Gap of an XYZ ferromagnet at its factorizing field on the star lattice 3.12.12

Spins ½ sit on the star lattice 3.12.12 (each site has 2 triangle bonds and 1 linking bond). H sums a term h over the bonds: P + (2/3)Q, where P projects on |↑↑⟩ − 2|↓↓⟩ and Q on the singlet. Bound the least nonzero level Δ in the limit of large tori.

All bounds are rounded outwards (lower ones down, upper ones up). The percentage width comes from the printed bounds.

In Pauli matrices, h = 5/12 − (11/30)XX′ + (1/30)YY′ + (1/12)ZZ′ − (3/20)(Z + Z′). The two uniform products of |↑⟩ ± (√2/2)|↓⟩ have zero energy, and overlap by 1/3 per site.

Upper bounds. Call one ground state's spin 0 and the orthogonal spin 1. Then h gives 01 the energy 11/15 and 11 the energy 1/5, with amplitude 1/15 for 01 ↔ 10 and −√2/5 for 01 ↔ 11. Waves of a few flips become orthogonal to both ground states on large tori. One flip spread evenly over all sites costs 3 × 4/5 = 12/5. The normalized uniform waves of one flip, two on triangle bonds and two on linking bonds have the matrix [[12/5,−2√2/5,−2/5], [−2√2/5,49/15,0], [−2/5,0,47/15]], whose lowest level gives Δ ≤ 2.01. The best one-flip Bloch wave found gives Δ ≤ 2.07. Bloch waves of all configurations within 1, 2, 3, 4, 5 moves of one flip (15, 41, 125, 389, 1281 per cell, 0.6 s) give 1.99, 1.71, 1.62, 1.61, 1.60, and 23.0% of the best one's weight is on single flips.

Lower bounds come from H² ≥ γH. In H², products of disjoint bonds are ≥ 0, and adjacent ones obey {h,h′} ≥ −c(h + h′), with c set by the worse parity sector of three spins:
on ↓↑↑, ↑↓↑, ↑↑↓, ↓↓↓: h + h′ = [[8,−5,0,−6], [−5,10,−5,0], [0,−5,8,−6], [−6,0,−6,24]]/15, {h,h′} = [[30,−40,61,−102], [−40,50,−40,60], [61,−40,30,−102], [−102,60,−102,288]]/225, c = 31/120
Also (2/3)h ≤ h² ≤ h. So each bond is left with γ = 2/3 − 4 × 31/120 ≈ −0.37, which proves nothing.

Knabe's argument squares the star of bonds at each site, which counts each adjacent pair once and each h² twice. The star of 3 has gap 3/5. Then each bond is left with γ = 3/5 + 3/5 − 1, and Δ ≥ 1/5.
The triangles of bonds have gap 6/5. Square each instead, correct the count of h², and pay c for the adjacent pairs left over. Then the weakest bonds, the linking ones, are left with γ = 2/3 − 4 × 31/120 ≈ −0.37, which proves nothing.

A semidefinite program instead splits H² − γH, sharing out its nearby products and each P and Q among clusters so that every cluster's operator is ≥ 0:
clusters added | shapes so far | unknown weights | Δ ≥ | seconds
three connected sites | 2 | 6 | 0.246 | 0.02
a site with its neighbours and all their mutual bonds | 3 | 16 | 0.452 | 0.04
all connected sets of 4 | 5 | 28 | 0.452 | 0.06
all connected sets of 5 | 8 | 69 | 0.496 | 0.1
Without the products of disjoint bonds, the last row would give 0.452.

So 0.496 ≤ Δ ≤ 1.60, a width of 69% of the upper bound.